Building Bazley's bound for ¹Σg⁺, ³Σu⁺ and ¹Σu⁺ in two electrons on four charges 2/3 (line with spacings R, 3R/2 and R, R = 2.5 bohr)

Two electrons move in the continuum around fixed point charges: X(1), X(2), X(3) and X(4) lie on a line in that order, with spacings R, 3R/2 and R, where R = 2.5. In atomic units Ĥ = h₁ + h₂ + 1/r₁₂, with h = −∇²/2 − (2/3)/r_X(1) − (2/3)/r_X(2) − (2/3)/r_X(3) − (2/3)/r_X(4). Energies omit the Coulomb energy among the centres, 2·(4/9)/2.5 + (4/9)/3.75 + 2·(4/9)/6.25 + (4/9)/8.75 ≈ 0.667. The point group is D∞h, of whose rotations about the z axis only multiples of 45° are used to sort the states. In each of the sectors ¹Σg⁺ (totally symmetric), ³Σu⁺ (transforming like z) and ¹Σu⁺, the levels are E₀ ≤ E₁ ≤ …, with each multiplet counted once. Which configurations carry the lower bound on E₀?

Bounds are rounded outwards (lower ones down, upper ones up), and M's diagonal is rounded up with a margin. Gaps and percentages come from the printed numbers.

The states of h below −0.196 are counted by the eigenvalues above 1 of its Birman–Schwinger kernel. Expanding that in 1540 Sturmians, with a bound on the rest, shows that eigenvalue number 24 is at most 0.969, so there are only 23: 5×σg + 4×σu + 3×πu + 2×πg + δg + δu. Gaussian orbitals |i⟩ approximate those, and πu + σg + σu + πg more, marked °, allow for correlation. Bounds on their residuals prove h ≥ Σ eᵢ|i⟩⟨i| − 0.196(1 − P), where P projects on all 29. These are the main ones used below, with their radius about the centre of charge, their mean inverse distance from each kind of centre (which shows where they sit) and their e:

orbital | √⟨r²⟩ | ⟨1/r_X(1)⟩ | ⟨1/r_X(2)⟩ | e
1σg | 2.99 | 0.31 | 0.50 | −0.8018
1σu | 3.65 | 0.38 | 0.44 | −0.7357
2σg | 4.33 | 0.40 | 0.32 | −0.5454
1πu | 4.18 | 0.21 | 0.28 | −0.4383
2σu | 4.9 | 0.34 | 0.37 | −0.4285
3σg | 5.6 | 0.18 | 0.24 | −0.3556
1πg | 5.3 | 0.22 | 0.23 | −0.3535
4σg | 8.2 | 0.18 | 0.17 | −0.2543
4πu° | 6.4 | 0.20 | 0.29 | −0.1126
3πg° | 6.9 | 0.22 | 0.27 | −0.0754

Without repulsion a configuration has its bare energy, the sum of its e. A state with an electron outside P is only known to lie above −0.8018 − 0.196 = −0.9978, a ceiling on every bound from these orbitals. Bazley's projection restores part of the repulsion: by Cauchy–Schwarz, 1/r₁₂ is at least the operator that is (Q r₁₂ Q)⁻¹ on a set Q of configurations and 0 elsewhere, so that replacement lowers every level. A bound is set either by an eigenvalue of the matrix inside Q or by something left outside. Q starts from the lowest configuration. Each later step adds the lowest one outside if that holds the bound down, and otherwise the one that gains most at that step. The first few give a certificate: with their bare energies D on a diagonal and a rounded matrix M ≥ Q r₁₂ Q, completing squares in D + M⁻¹ − x leaves as many negative ones as there are eigenvalues below x. That is done with the exact M⁻¹ and shown rounded, without terms under 0.0005, and rounding M and x can leave it a little below the table's row for the same configurations. The conclusions use each table's last row, and not these short certificates.

¹Σg⁺ has 6·7/2 (σg⊗σg) + 5·6/2 (σu⊗σu) + 4·5/2 (πu⊗πu) + 3·4/2 (πg⊗πg) + 1·2/2 (δg⊗δg) + 1·2/2 (δu⊗δu) = 54 configurations. From above, 256 correlated Gaussians give −1.3598, which leaves 0.2438 to recover from bare (1σg)².

added to Q | its bare energy | bound set by | E₀ ≥ | recovered
(1σg)² | −0.8018 − 0.8018 = −1.6036 | (1σu)² | −1.4714 | 54.2%
(1σu)² | −0.7357 − 0.7357 = −1.4714 | Q's matrix | −1.3652 | 97.8%
1σg 2σg | −0.8018 − 0.5454 = −1.3472 | Q's matrix | −1.3641 | 98.2%
1σg 3σg | −0.8018 − 0.3556 = −1.1574 | Q's matrix | −1.3633 | 98.6%
(1πu)² | −0.4383 − 0.4383 = −0.8766 | Q's matrix | −1.3628 | 98.8%
1σu 2σu | −0.7357 − 0.4285 = −1.1642 | Q's matrix | −1.3625 | 98.9%
1πu 4πu° | −0.4383 − 0.1126 = −0.5509 | Q's matrix | −1.3624 | 98.9%
all 54 |  | Q's matrix | −1.3614 | 99.3%

For the first three, with x = −1.365:

rows of M | rows of M⁻¹, to four decimals | diagonal of D + M⁻¹ − x
3.80  −1.40  0.91 | 0.3019  0.0822  −0.0355 | 0.0633
−1.40  4.54  −1.40 | 0.0822  0.2660  0.0661 | 0.1596
0.91  −1.40  4.50 | −0.0355  0.0661  0.2500 | 0.2678

The quadratic form is about 0.268(v₃ − 0.133v₁ + 0.247v₂)² + 0.143(v₂ + 0.635v₁)² + 0.0009v₁². Outside Q nothing is below 1σu 2σu at −1.1642, so E₀ ≥ −1.365, against the table's −1.3641. Ignoring everything outside Q, (1σg)² alone, with its own ⟨r₁₂⟩, would give the false −1.6036 + 1/3.791 ≈ −1.340. Using only M's diagonal would give −1.340, which is 0.0198 above the upper bound.

³Σu⁺ has 6·5 (σg⊗σu) + 4·3 (πu⊗πg) + 1·1 (δg⊗δu) = 43 configurations. From above, 256 correlated Gaussians give −1.3521, which leaves 0.1854 to recover from bare 1σg 1σu.

added to Q | its bare energy | bound set by | E₀ ≥ | recovered
1σg 1σu | −0.8018 − 0.7357 = −1.5375 | Q's matrix | −1.3596 | 96.0%
1σu 2σg | −0.7357 − 0.5454 = −1.2811 | Q's matrix | −1.3560 | 97.9%
1σg 2σu | −0.8018 − 0.4285 = −1.2303 | Q's matrix | −1.3546 | 98.7%
1πu 1πg | −0.4383 − 0.3535 = −0.7918 | Q's matrix | −1.3543 | 98.8%
2σg 2σu | −0.5454 − 0.4285 = −0.9739 | Q's matrix | −1.3541 | 98.9%
1σu 3σg | −0.7357 − 0.3556 = −1.0913 | Q's matrix | −1.3540 | 99.0%
1σu 4σg | −0.7357 − 0.2543 = −0.9900 | Q's matrix | −1.3538 | 99.1%
all 43 |  | Q's matrix | −1.3533 | 99.4%

For the first three, with x = −1.356:

rows of M | rows of M⁻¹, to four decimals | diagonal of D + M⁻¹ − x
5.63  −1.48  0.85 | 0.1925  0.0446  −0.0208 | 0.0110
−1.48  5.81  −1.25 | 0.0446  0.1918  0.0389 | 0.2667
0.85  −1.25  5.19 | −0.0208  0.0389  0.2055 | 0.3312

The quadratic form is about 0.331(v₃ − 0.063v₁ + 0.117v₂)² + 0.262(v₂ + 0.179v₁)² + 0.0012v₁². Outside Q nothing is below 1σu 3σg at −1.0913, so E₀ ≥ −1.356, against the table's −1.3546.

¹Σu⁺ has 6·5 (σg⊗σu) + 4·3 (πu⊗πg) + 1·1 (δg⊗δu) = 43 configurations. From above, 256 correlated Gaussians give −1.1772, which leaves 0.3603 to recover from bare 1σg 1σu.

added to Q | its bare energy | bound set by | E₀ ≥ | recovered
1σg 1σu | −0.8018 − 0.7357 = −1.5375 | 1σu 2σg | −1.2811 | 71.2%
1σu 2σg | −0.7357 − 0.5454 = −1.2811 | 1σg 2σu | −1.2303 | 85.3%
1σg 2σu | −0.8018 − 0.4285 = −1.2303 | Q's matrix | −1.1915 | 96.0%
1πu 1πg | −0.4383 − 0.3535 = −0.7918 | Q's matrix | −1.1898 | 96.5%
1σu 3σg | −0.7357 − 0.3556 = −1.0913 | Q's matrix | −1.1889 | 96.8%
2σg 2σu | −0.5454 − 0.4285 = −0.9739 | Q's matrix | −1.1882 | 96.9%
1πu 3πg° | −0.4383 − 0.0754 = −0.5137 | Q's matrix | −1.1877 | 97.1%
all 43 |  | Q's matrix | −1.1838 | 98.2%

For the first four, with x = −1.191:

rows of M | rows of M⁻¹, to four decimals | diagonal of D + M⁻¹ − x
2.82  −0.50  0.80  −0.37 | 0.3770  0.0240  −0.0518  0.0258 | 0.0305
−0.50  4.19  −1.69  0.01 | 0.0240  0.2779  0.0901  0.0024 | 0.1878
0.80  −1.69  5.00  −0.07 | −0.0518  0.0901  0.2387  −0.0006 | 0.1994
−0.37  0.01  −0.07  5.25 | 0.0258  0.0024  −0.0006  0.1923 | 0.5915

The quadratic form is about 0.591(v₄ + 0.044v₁ + 0.004v₂ − 0.001v₃)² + 0.199(v₃ − 0.260v₁ + 0.452v₂)² + 0.147(v₂ + 0.322v₁)² + 0.0006v₁². Outside Q nothing is below 1σu 3σg at −1.0913, so E₀ ≥ −1.191, against the table's −1.1898.

Taking out of the full Q every configuration with an orbital of one symmetry lowers the bounds by:

orbitals | ¹Σg⁺ | ³Σu⁺ | ¹Σu⁺
σg | 0.2422 (to bare (1σg)²) | 0.1842 (to bare 1σg 1σu) | 0.3537 (to bare 1σg 1σu)
σu | 0.1100 (to bare (1σu)²) | 0.1842 (to bare 1σg 1σu) | 0.3537 (to bare 1σg 1σu)
πu | 0.0012 | 0.0005 | 0.0040
πg | 0.0001 | 0.0005 | 0.0040
δg | under 0.0001 | under 0.0001 | under 0.0001
δu | under 0.0001 | under 0.0001 | under 0.0001

The full bounds took 28 s. In the vector that attains each (uncertified), the slack comes from the projected repulsion and from replacing h by e. Those two parts reach from the unrounded bound up to that vector's own true energy, and so need not add up to the gap to the Gaussians' upper bound. That gap is also given relative to the ionization energy (the ion's ground energy, from a separate trial function, less this level's upper bound: −0.802 + 1.359 = 0.557 for ¹Σg⁺, −0.802 + 1.352 = 0.550 for ³Σu⁺, −0.802 + 1.177 = 0.375 for ¹Σu⁺).

sector | leading weights | true − projected repulsion | ⟨h₁ + h₂⟩ − bare | gap
¹Σg⁺ | (1σg)² 0.650, (1σu)² 0.288, 1σg 2σg 0.057 | 0.1895 − 0.1874 = 0.0021 | 0.0003 | 0.0016 (0.29%)
³Σu⁺ | 1σg 1σu 0.956, 1σu 2σg 0.035, 1σg 2σu 0.0077 | 0.1735 − 0.1723 = 0.0012 | 0.0003 | 0.0012 (0.22%)
¹Σu⁺ | 1σg 1σu 0.715, 1σg 2σu 0.161, 1σu 2σg 0.106 | 0.2795 − 0.2680 = 0.0115 | 0.0004 | 0.0066 (1.8%)